Ground-state bootstrap of a triangle of quartic oscillators

On the whole of ℝ³, with ħ = 1, H = ½(p_x² + p_y² + p_z²) + V and
  V = 0.5(x² + y² + z²) + (x⁴ + y⁴ + z⁴) + 2(y − z)² + [(x² − y²)² + (x² − z²)²].
Bound the ground energy E₀ on both sides.

Bounds, including derived ones, are rounded outwards (lower ones down, upper ones up). Widths and growth factors come from the printed numbers, and keep two significant digits.

Expanded, V = 3x⁴ − 2x²y² − 2x²z² + 2y⁴ + 2z⁴ + 0.5x² + 2.5y² − 4yz + 2.5z². The ground state is invariant under x → −x, (y, z) → (−y, −z) and (y, z) → (z, y). The partial derivatives of V are
  V_x = 12x³ − 4xy² − 4xz² + x
  V_y = −4x²y + 8y³ + 5y − 4z
  V_z = −4x²z + 8z³ − 4y + 5z
Stationarity, ⟨[H, O]⟩ = 0, gives
  O = xp_x: ⟨p_x²⟩ = 12⟨x⁴⟩ − 4⟨x²y²⟩ − 4⟨x²z²⟩ + ⟨x²⟩
  O = yp_y: ⟨p_y²⟩ = −4⟨x²y²⟩ + 8⟨y⁴⟩ + 5⟨y²⟩ − 4⟨yz⟩
So E₀ = ⟨ε⟩, with ε = 9x⁴ − 6x²y² − 6x²z² + 6y⁴ + 6z⁴ + x² + 5y² − 8yz + 5z².

Every state has ⟨O†O⟩ ≥ 0, and the ground state also has ⟨O†[H, O]⟩ ≥ 0, as O cannot lower its energy. For O = ∂_x + W, with a polynomial W, these are ⟨P⟩ ≥ 0 and ⟨N⟩ ≥ 0, where
  P = xV_x + W² − W_x, N = ½V_xx − 2WV_x + 0.5|∇W|², and likewise in the other variables.

From below:
  O = ∂_x + 1.6x: P₁ = 12x⁴ − 4x²y² − 4x²z² + 3.56x² − 1.6
  O = ∂_y + 2.3y − 0.9z: P₂ = −4x²y² + 8y⁴ + 10.29y² − 8.14yz + 0.81z² − 2.3
  O = ∂_z − 0.9y + 2.3z: P₃ = −4x²z² + 8z⁴ + 0.81y² − 8.14yz + 10.29z² − 2.3
  ε − 0.5P₁ − 0.5P₂ − 0.5P₃ = 3x⁴ − 2x²y² − 2x²z² + 2y⁴ + 2z⁴ − 0.78x² − 0.55y² + 0.14yz − 0.55z² + 3.1
This equals 2.74 + vᵀGv, where the positive pivots of G's Gaussian elimination show that it is a sum of squares:
  v = (z², yz, y², x², 1), G = [2, 0, −0.1, −1, −0.275; 0, 0.2, 0, 0, 0.07; −0.1, 0, 2, −1, −0.275; −1, 0, −1, 3, −0.39; −0.275, 0.07, −0.275, −0.39, 0.36], pivots ≈ 2.0, 0.20, 2.0, 1.9, 0.019
Hence E₀ ≥ 2.74.

From above:
  O = ∂_x + 4.1x: N₄ = −98.4x⁴ + 32.8x²y² + 32.8x²z² + 9.8x² − 2y² − 2z² + 8.905
  O = ∂_y + 3.8y + 0.2z: N₅ = 30.4x²y² + 1.6x²yz − 60.8y⁴ − 3.2y³z − 2x² − 26y² + 28.4yz + 1.6z² + 9.74
  O = ∂_z + 0.2y + 3.8z: N₆ = 1.6x²yz + 30.4x²z² − 3.2yz³ − 60.8z⁴ − 2x² + 1.6y² + 28.4yz − 26z² + 9.74
  −ε − 0.13N₄ − 0.15N₅ − 0.15N₆ = 3.792x⁴ − 2.824x²y² − 0.48x²yz − 2.824x²z² + 3.12y⁴ + 0.48y³z + 0.48yz³ + 3.12z⁴ − 1.674x² − 1.08y² − 0.52yz − 1.08z² − 4.07965
This equals −5.2 + vᵀGv:
  v = (z², yz, y², x², 1), G = [3.12, 0.24, −0.2, −1.412, −0.54; 0.24, 0.4, 0.24, −0.24, −0.26; −0.2, 0.24, 3.12, −1.412, −0.54; −1.412, −0.24, −1.412, 3.792, −0.837; −0.54, −0.26, −0.54, −0.837, 1.12035], pivots ≈ 3.1, 0.38, 2.9, 2.4, 0.074
Hence E₀ ≤ 5.2.

Give weight 1 to x, y and z and weight 2 to each momentum. Both conditions, for all O up to a total weight, and stationarity, for products of two such O, form a semidefinite program in the moments. Its least and greatest ⟨H⟩ bound E₀, and its duals are checked exactly. The width between the bounds is relative to the zero-point energy, E₀ − min V ≈ 3.49.

constraints | free moments | lower | upper | width | seconds
⟨V⟩ with position moments only | 9 | 0 | none | — | 0.04
weight 2, without ⟨O†[H, O]⟩ ≥ 0 | 9 | 2.82 | none | — | 0.05
weight 2 (13 operators) | 9 | 2.82 | 4.97 | 0.62 | 0.08
weight 3 (32 operators) | 22 | 3.4801 | 3.555 | 0.021 | 0.2
weight 4 (71 operators) | 43 | 3.486078 | 3.4874 | 3.8×10⁻⁴ | 0.6
weight 5 (140 operators) | 81 | 3.48614228 | 3.4861456 | 9.5×10⁻⁷ | 2
weight 6 (259 operators) | 137 | 3.48614263 | 3.48614266 | 8.6×10⁻⁹ | 18

Trial states give E₀ ≤ 3.583 (Hartree product) and E₀ ≤ 3.48614264 (24 oscillator states a variable). The bootstrap's upper bound passes the first at weight 3.

With constraints left out at weight 4, each bound's distance from the opposite end of the best interval, [3.48614263, 3.48614264], grows by the factor in brackets:

restriction | lower | upper
no product of two momenta | 3.48579 (×5.5) | 3.4878 (×1.3)
no O above weight 2 mixes variables | 3.445 (×640) | 3.585 (×79)
⟨O†O⟩ only without momenta | 3.12 (×5700) | 3.63 (×110)
⟨O†O⟩ only to weight 3 | 3.4811 (×78) | 3.509 (×18)
no O of weight 4 acts on x | 3.4821 (×63) | 3.530 (×35)

The same constraints bound other means. The further columns are uncertified.

mean of | certified at weight 4 | a loose optimum at weight 2, without ⟨O†[H, O]⟩ ≥ 0 | Hartree product state
x² | [0.20578, 0.20664] | 0.31 | 0.20
y² | [0.19144, 0.19170] | 0.26 | 0.18
x²y² | [0.04136, 0.04164] | 0.081 | 0.036
yz | [0.04928, 0.04952] | 0.10 | 0 within 10⁻⁴
x⁴ | [0.11435, 0.11452] | 0.096 | 0.11
p_x² | [1.2468, 1.2482] | 0.81 | 1.26

The covariance of x² and y² is in [0.00174, 0.00225], so they are correlated. O = y + z + 0.06x²y + 0.06x²z − 0.08y³ − 0.05y²z − 0.05yz² − 0.08z³ has zero mean, ⟨O[H, O]⟩ ≤ 0.9125 and ⟨O²⟩ ≥ 0.4414, so E₁ − E₀ ≤ 2.068 (diagonalization gives 2.062). The harmonic approximation min V + ½Σω, with min V ≈ 0 and ω ≈ 1, 1, 3, gives 2.5, which is provably too low.